Comparing two shapes by bounds, starting from one C–C σ bond and two unpaired electrons of triplet alanine with its O5–C4–O6–H13 dihedral at 60°

Triplet alanine (C₃H₇NO₂, SMILES CC(N)C(=O)O, with its heavy atoms numbered from the left), turned about its C4–O6 bond so that the dihedral O5–C4–O6–H13 is 60° (from 12°). Bond lengths in Å: C2–C4 1.70. We keep 4 electrons in 4 localized ROHF/6-31G orbitals of the triplet, and freeze the other 44. Filled in the mean field: 1 = σ(C2–C4). Half filled: 2 = p(O5), 3 = sp(C4). Empty: 4 = σ*(C2–C4).
H = Σ h_pq E_pq + ½ Σ (pq|rs) (E_pq E_rs − δ_qr E_ps), where E_pq = a†_p↑ a_q↑ + a†_p↓ a_q↓. It is defined by these rounded integrals, in millihartree, with h_pq = h_qp and (pq|rs) = (qp|rs) = (rs|pq). Any others are small, and are set to zero.
h11 = −2032, h22 = −1592, h33 = −1545, h44 = −1204, h12 = 34, h13 = −38, h14 = 179, h23 = −27, h24 = 28, h34 = 2
(11|11) = 604, (11|22) = 357, (11|33) = 432, (11|44) = 559, (22|22) = 686, (22|33) = 360, (22|44) = 322, (33|33) = 558, (33|44) = 408, (44|44) = 576
(12|12) = 59, (13|13) = 32, (14|14) = 136, (23|23) = 7, (24|24) = 29, (34|34) = 27
(11|12) = 68, (11|13) = −1, (11|14) = −46, (11|23) = −3, (11|24) = 5, (11|34) = −21, (22|12) = −108, (22|13) = −3, (22|14) = −24, (22|23) = −2, (22|24) = −72, (22|34) = 17, (33|12) = 7, (33|13) = 42, (33|14) = −102, (33|23) = 6, (33|24) = −30, (33|34) = 13, (44|12) = 72, (44|13) = −13, (44|14) = −5, (44|23) = −7, (44|24) = 24, (44|34) = −20
(12|13) = −2, (12|14) = 11, (12|23) = −2, (12|24) = 29, (12|34) = −15, (13|14) = −21, (13|23) = 5, (13|24) = −7, (13|34) = −14, (14|23) = −7, (14|24) = 43, (14|34) = −23, (23|24) = −2, (23|34) = −2, (24|34) = −12

H′ is for the same electrons at another shape. Triplet alanine (C₃H₇NO₂, SMILES CC(N)C(=O)O, with its heavy atoms numbered from the left), turned about its C4–O6 bond so that the dihedral O5–C4–O6–H13 is 150° (from 12°). Bond lengths in Å: C2–C4 1.70. The orbitals are named as before.
H′ has the same form, plus the constant 39 for the change in the energy of the nuclei and frozen electrons:
h11 = −2044, h22 = −1596, h33 = −1549, h44 = −1216, h12 = −32, h13 = −40, h14 = 178, h23 = 23, h24 = −21, h34 = −3
(11|11) = 608, (11|22) = 353, (11|33) = 435, (11|44) = 561, (22|22) = 696, (22|33) = 361, (22|44) = 324, (33|33) = 549, (33|44) = 413, (44|44) = 573
(12|12) = 55, (13|13) = 36, (14|14) = 135, (23|23) = 7, (24|24) = 29, (34|34) = 30
(11|12) = −67, (11|13) = −4, (11|14) = −45, (11|23) = 5, (11|24) = −9, (11|34) = −23, (22|12) = 107, (22|13) = −3, (22|14) = −25, (22|23) = −1, (22|24) = 73, (22|34) = 20, (33|12) = −7, (33|13) = 47, (33|14) = −98, (33|23) = −7, (33|24) = 27, (33|34) = 17, (44|12) = −69, (44|13) = −17, (44|14) = −11, (44|23) = 9, (44|24) = −24, (44|34) = −20
(12|13) = 4, (12|14) = −12, (12|23) = −3, (12|24) = 29, (12|34) = 17, (13|14) = −26, (13|23) = −6, (13|24) = 9, (13|34) = −11, (14|23) = 9, (14|24) = −41, (14|34) = −29, (23|24) = −3, (23|34) = 1, (24|34) = 14

Which shape has the lower triplet level? Prove the answer, and then bound the difference from both sides. The answer is for these Hamiltonians, not the real molecule. The exact low levels and their states were computed first, by diagonalization. No proof relies on them, but they were used to pose the problem, and help to choose where to start, which bounds to try or keep and when to stop. A ket such as |uudu⟩ is the normalized, spin-adapted configuration with those occupations n1, n2, …, where u and d are single electrons that raise and lower the running spin by ½ (Condon–Shortley phases, creators in orbital order). Numbers are shown rounded, so 0.00 need not be exactly zero, and bounds are rounded outwards. Any number whose inputs aren't all shown comes from unrounded values, and a list of the lowest or largest may stop within a tie.

Setting up
E₁ ≤ E₂ ≤ … are the levels of H on the 15 triplet configurations of 4 electrons.
Measure energies from ⟨2uu0|H|2uu0⟩ = 2h11 + h22 + h33 + (11|11) + 2(11|22) + 2(11|33) + (22|33) − (12|12) − (13|13) − (23|23) = −2·2032 − 1592 − 1545 + 604 + 2·357 + 2·432 + 360 − 59 − 32 − 7 = −4757. The mean field of |2uu0⟩, F_pq = h_pq + Σ_r n_r [(pq|rr) − ½(pr|rq)], has F11 = −684.5, F22 = −237.5, F33 = −77.5, F44 = 480, F12 = 52.5, F13 = −20, F23 = −29 and F24 = −38, with the rest at most 5.5 in size.
The lowest diagonal energies:
  |2uu0⟩ at 0
  ⟨2u0u|H|2u0u⟩ = F44 − F33 + ½(33|33) − (33|44) + ½(23|23) − ½(24|24) + ½(34|34) = 480 + 77.5 + ½·558 − 408 + ½·7 − ½·29 + ½·27 = 431 (sp(C4) → σ*)
  ⟨uu20|H|uu20⟩ = F33 − F11 + ½(33|33) − (11|33) − ½(12|12) + ½(13|13) + ½(23|23) = −77.5 + 684.5 + ½·558 − 432 − ½·59 + ½·32 + ½·7 = 444 (σ → sp(C4))
E′₁ ≤ E′₂ ≤ … are the levels of H′ on the 15 triplet configurations of 4 electrons. In the working for a level of H′, every H and integral refers to H′. The mean field of |2uu0⟩ in H′ has F11 = −693.5, F22 = −239.5, F33 = −83, F44 = 478.5, F12 = −49.5, F13 = −22, F23 = 25 and F24 = 36, with the rest at most 7 in size.
The lowest diagonal energies:
  |2uu0⟩ at 10
  ⟨2u0u|H′|2u0u⟩ = 10 + F44 − F33 + ½(33|33) − (33|44) + ½(23|23) − ½(24|24) + ½(34|34) = 10 + 478.5 + 83 + ½·549 − 413 + ½·7 − ½·29 + ½·30 = 437 (sp(C4) → σ*)
  ⟨uu20|H′|uu20⟩ = 10 + F33 − F11 + ½(33|33) − (11|33) − ½(12|12) + ½(13|13) + ½(23|23) = 10 − 83 + 693.5 + ½·549 − 435 − ½·55 + ½·36 + ½·7 = 454 (σ → sp(C4))
  |u2u0⟩ at 472

Second-order estimates
A configuration with coupling r that lies Δ higher should lower a state by the gain √(Δ²/4 + r²) − Δ/2 ≈ r²/Δ. Summed gains steer the work but prove nothing:
  E₁ from |2uu0⟩: 0 − 12 for |0uu2⟩ (r = 136, Δ = 1545) − 1.2 for |u0u2⟩ (r = −43, Δ = 1519) − 0.91 for |uduu⟩ (r = −26.2, Δ = 752) − 2.0 for the rest = −16
  E′₁ from |2uu0⟩: 10 − 11.7 for |0uu2⟩ (r = 135, Δ = 1551) − 1.1 for |u0u2⟩ (r = 41, Δ = 1516) − 0.91 for |uduu⟩ (r = −26.2, Δ = 749.5) − 2.5 for the rest = −6

So try to prove E′₁ − E₁ > 0, which takes a lower bound on E′₁ and an upper bound on E₁.

A trial state for E₁
Let ψ be the normalized lowest state in a trial space of selected configurations, with the mean μ (an upper bound), the residual r = (H − μ)ψ and the variance σ² = |r|². Select |2uu0⟩. Then μ = 0.0 and σ² = 22900. Each addition cancels its share of σ², but brings new residuals.
Candidates to add:
  |uudu⟩: r = 20, Δ = 636, gain 0.63, share 2%
  |uduu⟩: r = −26.2, Δ = 752, gain 0.91, share 3%
  |u0u2⟩ (σ p(O5) → σ*²): r = −43, Δ = 1519, gain 1.2, share 8%
  |0uu2⟩ (σ² → σ*²): r = 136, Δ = 1545, gain 12, share 81%
This step's goal is to bring the upper bound on E₁ below −12.7. Steps of one configuration were tried first, but the best falls short of that. Add |u0u2⟩ and |0uu2⟩, the best two of these for μ. Then μ = −13.85 and σ² = 3190. Onsager's argument, a short sum of squares and a polynomial in the occupations were tried for a direct bound on E′₁, without success.

A lower bound on E′₂
Bounds on E′₂, E′₃, E′₄ and E′₅ were sought with 115 choices of the squares to drop, and the one below was picked for a wide gap, favouring fewer states to follow. For any occupations ν, put ρ_pp = n_p − ν_p and, for p < q, ρ_pq = E_pq + E_qp. With a and b running over these pairs, H = c + Σ u_a ρ_a + W, where W = ½ Σ (a|b) ρ_a ρ_b and u_pq = h_pq + Σ_r [ν_r (pq|rr) − ½(pr|rq)]. Any part of W with a positive definite matrix is a sum of squares and can be dropped, as in Onsager's argument.
Take ν from |2uu0⟩, so that u_pq = F_pq + ½ Σ_r (ν_r − 1)(pr|rq):
  u11 = −693.5 + ½(608 − 135) = −457
  u22 = −239.5 + ½(55 − 29) = −226.5
  u33 = −83 + ½(36 − 30) = −80
  u44 = 478.5 + ½(135 − 573) = 259.5
  u12 = −62.5, u13 = −9.5, u14 = −16, u23 = 20, u24 = 42, u34 = 4
There W has the mean ½ Σ (pq|pq)⟨ρ_pq²⟩ = ½·55 + ½·36 + 135 + ½·29 + ½·30 = 210, so c = −200. The matrix (a|b) is positive definite, by an exact check, so W ≥ 0. That leaves the one-electron operator 1020.5 + Σ u_pq E_pq. Rotating the orbitals to diagonalize u turns its diagonal into −472.9, −218.1, −76.8 and 263.8. The lowest fillings in this sector:
  2110, one triplet: 1020.5 − 2·472.94 − 218.1 − 76.8 = −220.3
  1210, one triplet: −220.3 + 472.9 − 218.1 = 34.5
  2101, one triplet: −220.28 + 76.79 + 263.84 = 120.35
So E′₁ ≥ −221 and E′₂ ≥ 34.

A trial state for E′₁
Select |2uu0⟩. Then μ = 10.0 and σ² = 23100. If the first level is E and the second is at least β > μ, then ⟨(H − E)(H − β)⟩ ≥ 0 gives Temple's bound E ≥ μ − σ²/(β − μ), whose last term is the loss. With β = 34, E′₁ ≥ 10.0 − 23065/24 = −952.

Now E′₁ − E₁ ≥ −221 + 13.8 = −207.2. To second order E′₁ ≈ −6 and E₁ ≈ −17.4, which are 215 and 4 from their bounds.

Improving the trial state for E′₁
With g = β − μ, Temple's bound should rise by σ²/g − (σ² − r²)/(g + gain) − gain, so the gain itself helps while the variance that is left is above g(g + gain), and hurts after that.
Candidates to add:
  |uduu⟩: r = −26.2, Δ = 749.5, gain 0.91, rise 62
  |uu02⟩: r = −29, Δ = 1191, gain 0.71, rise 61
  |u0u2⟩: r = 41, Δ = 1516, gain 1.1, rise 108
  |0u2u⟩: r = 26, Δ = 1231, gain 0.55, rise 48.5
  |0uu2⟩ (σ² → σ*²): r = 135, Δ = 1551, gain 11.7, rise 814
This step's goal is to lift the lower bound on E′₁ above −5.9. Steps of up to five configurations were tried, but the best of each size falls short of that, so settle for a smaller one. Add all but |uduu⟩, the best four of these for the lower bound. Then μ = −5.0 and σ² = 2100. So E′₁ ≥ −4.998 − 2100/39.0 = −59. Choosing by gain gives μ = −5.5, σ² = 2110, E′₁ ≥ −59.

Now E′₁ − E₁ ≥ −59 + 13.8 = −45.2. To second order E′₁ ≈ −8 and E₁ ≈ −17.4, which are 51 and 4 from their bounds.

Improving the trial state for E′₁
Candidates to add:
  |u2u0⟩: r = −0.090·41 − 0.035·29 − 0.995 − 0.028·14 + … = −6.3, Δ = 477, gain 0.083, rise 1.0
  |u20u⟩ (σ sp(C4) → p(O5) σ*): r = −0.995·17 − 0.090·9 − 0.028·19 − 0.022·6 + … = −18.5, Δ = 741, gain 0.46, rise 8.8
  |uuud⟩: r = 0.995·12 − 0.090·30 − 0.022·33 − 0.035·18 + … = 7.51, Δ = 810, gain 0.070, rise 1.5
  |uudu⟩ (σ → σ*): r = 0.995·18 + 0.028·33 + 0.090·2.9 + 0.022·11 + … = 18.7, Δ = 663, gain 0.53, rise 9.0
  |uduu⟩: r = −0.995·26 − 0.090·52 + 0.035·28 + 0.028·16 + … = −29.5, Δ = 764, gain 1.1, rise 22
  |u02u⟩: r = 0.995·9 + 0.090·17 + 0.022·68 − 0.035·29 + … = 10.9, Δ = 1048, gain 0.11, rise 3.1
  |02uu⟩ (σ² → p(O5) σ*): r = −0.995·12 − 0.090·55 − 0.035·29 + 0.022·24 + … = −17.6, Δ = 1257, gain 0.25, rise 8.0
This step's goal is to lift the lower bound on E′₁ above −12.9. Steps of fewer configurations were tried first, but the best of each size falls short of that. Add all but |u2u0⟩ and |uuud⟩, the best five of these for the lower bound. Then μ = −7.64 and σ² = 130. So E′₁ ≥ −7.64 − 130/41.6 = −10.77.

Hence E′₁ − E₁ ≥ −10.77 + 13.8 = 3.03, which is above 0. The first shape is lower.

A lower bound on E₂
Bounds on E₂, E₃, E₄ and E₅ were sought with 168 choices of the squares to drop, and the one below was picked for a wide gap, favouring fewer states to follow.
Take ν from |2uu0⟩, so that u_pq = F_pq + ½ Σ_r (ν_r − 1)(pr|rq):
  u11 = −684.5 + ½(604 − 136) = −450.5
  u22 = −237.5 + ½(59 − 29) = −222.5
  u33 = −77.5 + ½(32 − 27) = −75
  u44 = 480 + ½(136 − 576) = 260
  u14 = −0.5 + ½(−46 + 5) = −21
  u12 = 65, u13 = −9, u23 = −24, u24 = −44.5, u34 = 5
There W has the mean ½ Σ (pq|pq)⟨ρ_pq²⟩ = ½·59 + ½·32 + 136 + ½·29 + ½·27 = 209.5, so c = −209.5. The matrix (a|b) is positive definite, by an exact check, so W ≥ 0. That leaves the one-electron operator 989 + Σ u_pq E_pq. Rotating the orbitals to diagonalize u turns its diagonal into −467.9, −214.7, −70.7 and 265.3. The lowest fillings in this sector:
  2110, one triplet: 989 − 2·467.86 − 214.7 − 70.7 = −232.1
  1210, one triplet: −232.1 + 467.9 − 214.7 = 21.1
  2101, one triplet: −232.1 + 70.7 + 265.3 = 103.9
So E₁ ≥ −233 and E₂ ≥ 21. With β = 21, E₁ ≥ −13.85 − 3190/34.85 = −106. From here, aim for a window of at most 2 on E′₁ − E₁.

Now E′₁ − E₁ lies in [3.03, 98.36], whose width has 3.13 from E′₁ and 92.2 from E₁.

Improving the trial state for E₁
Candidates to add:
  |u20u⟩: r = 0.995·15 + 0.090·7 + 0.036·2 = 15.63, Δ = 730, gain 0.335, share 8%
  |uudu⟩ (σ → σ*): r = 0.995·20 + 0.090·3.7 − 0.036·4.9 = 20.1, Δ = 650, gain 0.62, share 13%
  |uduu⟩: r = −0.995·26 − 0.090·54 + 0.036·27 = −30, Δ = 766, gain 1.2, share 28%
  |uu02⟩ (σ sp(C4) → σ*²): r = −0.9953·23 − 0.090·42 − 0.036·30 = −27.75, Δ = 1210, gain 0.64, share 24%
  |02uu⟩ (σ² → p(O5) σ*): r = 0.995·11 + 0.090·50 + 0.036·29 = 16.5, Δ = 1233, gain 0.22, share 9%
  |0u2u⟩ (σ² → sp(C4) σ*): r = 0.995·21 + 0.090·12 + 0.036·15 = 22.5, Δ = 1238, gain 0.41, share 16%
This step's goal is to bring the window on E₁ below 0.92. Steps of up to six configurations were tried, but the best of each size falls short of that, so settle for a smaller one. Add all but |u20u⟩ and |02uu⟩, the best four of these for the window. Then μ = −16.9 and σ² = 733. So E₁ ≥ −16.85 − 733/37.85 = −36.3.
The largest |r| are 18 on |u20u⟩, 14 on |02uu⟩ and 11 on |20uu⟩. This step's goal is to bring the window on E₁ below 0.92. Of the cuts on |r| that were tried (10 and 5), take the highest that meets the goal. Add all above 5, which takes the trial space from seven to 12 configurations. Then μ = −17.714 and σ² = 7.26. So E₁ ≥ −17.7141 − 7.26/38.7 = −17.902.

Now E′₁ − E₁ lies in [6.944, 10.262], whose width has 3.13 from E′₁ and 0.188 from E₁.

Improving the trial state for E′₁
The largest |r| are 8.1 on |uuud⟩, 7.1 on |20uu⟩ and 3.1 on |uu20⟩. Add all above 5, which takes the trial space from 10 to 12 configurations. Then μ = −7.813 and σ² = 8.12. So E′₁ ≥ −7.81306 − 8.12/41.8 = −8.008.

Result
E′₁ lies in [−8.008, −7.813] and E₁ lies in [−17.902, −17.714]. So the change in energy, E′₁ − E₁, is between −8.008 + 17.714 = 9.706 and −7.813 + 17.902 = 10.089, or in [25.4, 26.5] kJ/mol. Diagonalization gives E′₁ − E₁ = 9.90039 (computed). The trial means for E′₁ and E₁ are 0.01795 and 0.0173 too high, so their difference is off by 0.00065. Separate bounds can't use that cancellation, and their widths add up to 0.383.